How much do the electrons of Au³⁴⁺ repel?

Au³⁴⁺ (rhodium-like gold) has 45 electrons and a fixed nucleus, with H = Σᵢ(−½∇ᵢ² − 79/rᵢ) + W (continuum, nonrelativistic, atomic units), where W sums 1/rᵢⱼ over 990 pairs. Bound ⟨W⟩ and ⟨Σ1/rᵢ⟩ in an exact ground state, of energy E.

Bounds are rounded outwards (lower ones down, upper ones up). The gap and percentages come from the printed numbers.

The Hartree–Fock determinant [Kr] 4d⁹ ²D gives E ≤ −17240. So for any number t, a lower bound L on H + tW gives, in the ground state, t⟨W⟩ ≥ L − E ≥ L + 17240. Smearing the 45 electrons to Gaussians of width s lowers their repulsion, and their difference from a screening charge (charges q shaped like exp(−r²/a²)) has a positive Coulomb energy. Dropping that square gives Onsager's inequality W ≥ Σᵢu(rᵢ) − D, with u(r) = maxₛ[Σq erf(r/√(a² + s²))/r − 1/(√(2π)s)] and D = ΣΣqq′/√(π(a² + a′²)). That leaves independent electrons, whose lowest levels we add up. At t = 0, (q, a) = (1.6, 0.018), (5.7, 0.051), (16, 0.13), (21.6, 0.34) gives D ≤ 4381.19 (the unrounded sum of self-energies near 56.7, 254, 786, 547 and cross terms near 190, 220, 115, 737, 404, 1071). At a few radii, with one term for each Gaussian and the smeared electron's self-energy last, adding the terms as rounded:

r | best s | u(r) | screened charge 79 − ru
0.01 | 0.013 | 76 + 121 + 138 + 72 − 31 = 376 | 75.2
0.02 | 0.015 | 62 + 116 + 137 + 72 − 27 = 360 | 71.8
0.05 | 0.024 | 31.4 + 90.1 + 130.3 + 71.0 − 16.6 = 306.2 | 63.7
0.1 | 0.039 | 16.0 + 55.4 + 112.4 + 69.2 − 10.2 = 242.8 | 54.7
0.2 | 0.067 | 8.0 + 28.5 + 75.8 + 63.2 − 6.0 = 169.5 | 45.1
0.5 | 0.17 | 3.20 + 11.40 + 31.97 + 40.48 − 2.35 = 84.70 | 36.7
1 | 0.41 | 1.60 + 5.70 + 15.98 + 21.43 − 0.97 = 43.74 | 35.3

Lower bounds on the filled levels of −½∇² − 79/r + u are 1s² −2760.65, 2s² −507.84, 2p⁶ −491.65, 3s² −159.01, 3p⁶ −151.26, 3d¹⁰ −136.53, 4s² −68.25, 4p⁶ −64.78, 4d⁹ −58.39, so E ≥ −13128.45 − 4381.19 ≥ −17510. That gap, 270 or 1.6% of the upper bound's size, gets divided by t, so t can't be small, while a large t distorts the atom.

The ground state's kinetic energy is |E| (virial theorem), so rescaling it gives the sharper 2|E| − t⟨W⟩ ≤ 2√(|E||L|). As |E| − √(|E||L|) grows with |E| here, 17240 may stand for |E|. The table shows both versions.

t | L | ⟨W⟩, plain | ⟨W⟩, rescaled
−1 | −22039 | ≤ 4799 | ≤ 4505
−0.95 | −21788 | ≤ 4788 | ≤ 4508
−0.7 | −20571 | ≤ 4759 | ≤ 4549
−0.5 | −19643 | ≤ 4806 | ≤ 4650
−0.3 | −18758 | ≤ 5060 | ≤ 4954
−0.15 | −18122 | ≤ 5880 | ≤ 5807
0.15 | −16924 | ≥ 2106 | ≥ 2116
0.3 | −16363 | ≥ 2923 | ≥ 2961
0.5 | −15658 | ≥ 3164 | ≥ 3240
0.7 | −15003 | ≥ 3195 | ≥ 3306
1 | −14147 | ≥ 3093 | ≥ 3245
1.5 | −13079 | ≥ 2774 | ≥ 2965

At t = −1, the repulsion is gone, and L = −79²(2/2 + 8/8 + 18/18 + 17/32). Hence ⟨W⟩ ≤ 2(17240 − √(17240 × 22039))/(−1) ≤ 4505.

At t = 0.7, with u and D multiplied by 1.7, (q, a) = (1.9, 0.02), (6.5, 0.059), (17.5, 0.17), (18.7, 0.55) gives 1.7D ≤ 5862.32 (the unrounded sum of self-energies near 122, 486, 1222, 431 and cross terms near 380, 373, 124, 1213, 422, 1090) and, per electron, the lower bounds 1s² −2586.31, 2s² −380.01, 2p⁶ −356.22, 3s² −72.65, 3p⁶ −62.65, 3d¹⁰ −43.61, 4s² −12.37, 4p⁶ −9.10, 4d⁹ −3.74, so H + tW ≥ −9140.26 − 5862.32 ≥ −15003. Hence ⟨W⟩ ≥ 2(17240 − √(17240 × 15003))/0.7 ≥ 3306.

So 3306 ≤ ⟨W⟩ ≤ 4505, around the determinant's 4201. The width is 29% of that value and 4.4 times the energy gap, and rescaling removed 23% of the plain interval. The virial theorem also gives 79⟨Σ1/rᵢ⟩ = ⟨W⟩ + 2|E|, so ⟨Σ1/rᵢ⟩ is between (3306 + 34480)/79 ≥ 478 and (4505 + 35020)/79 ≤ 501. The determinant has 2 × 78.5 + 2 × 18.5 + 6 × 18.5 + 2 × 7.2 + 6 × 7.2 + 10 × 7.1 + 2 × 3.4 + 6 × 3.4 + 9 × 3.3 ≈ 491, subshell by subshell. The ratio of repulsion to nuclear attraction, ⟨W⟩/(⟨W⟩ + 2|E|), lies between 0.086 and 0.116.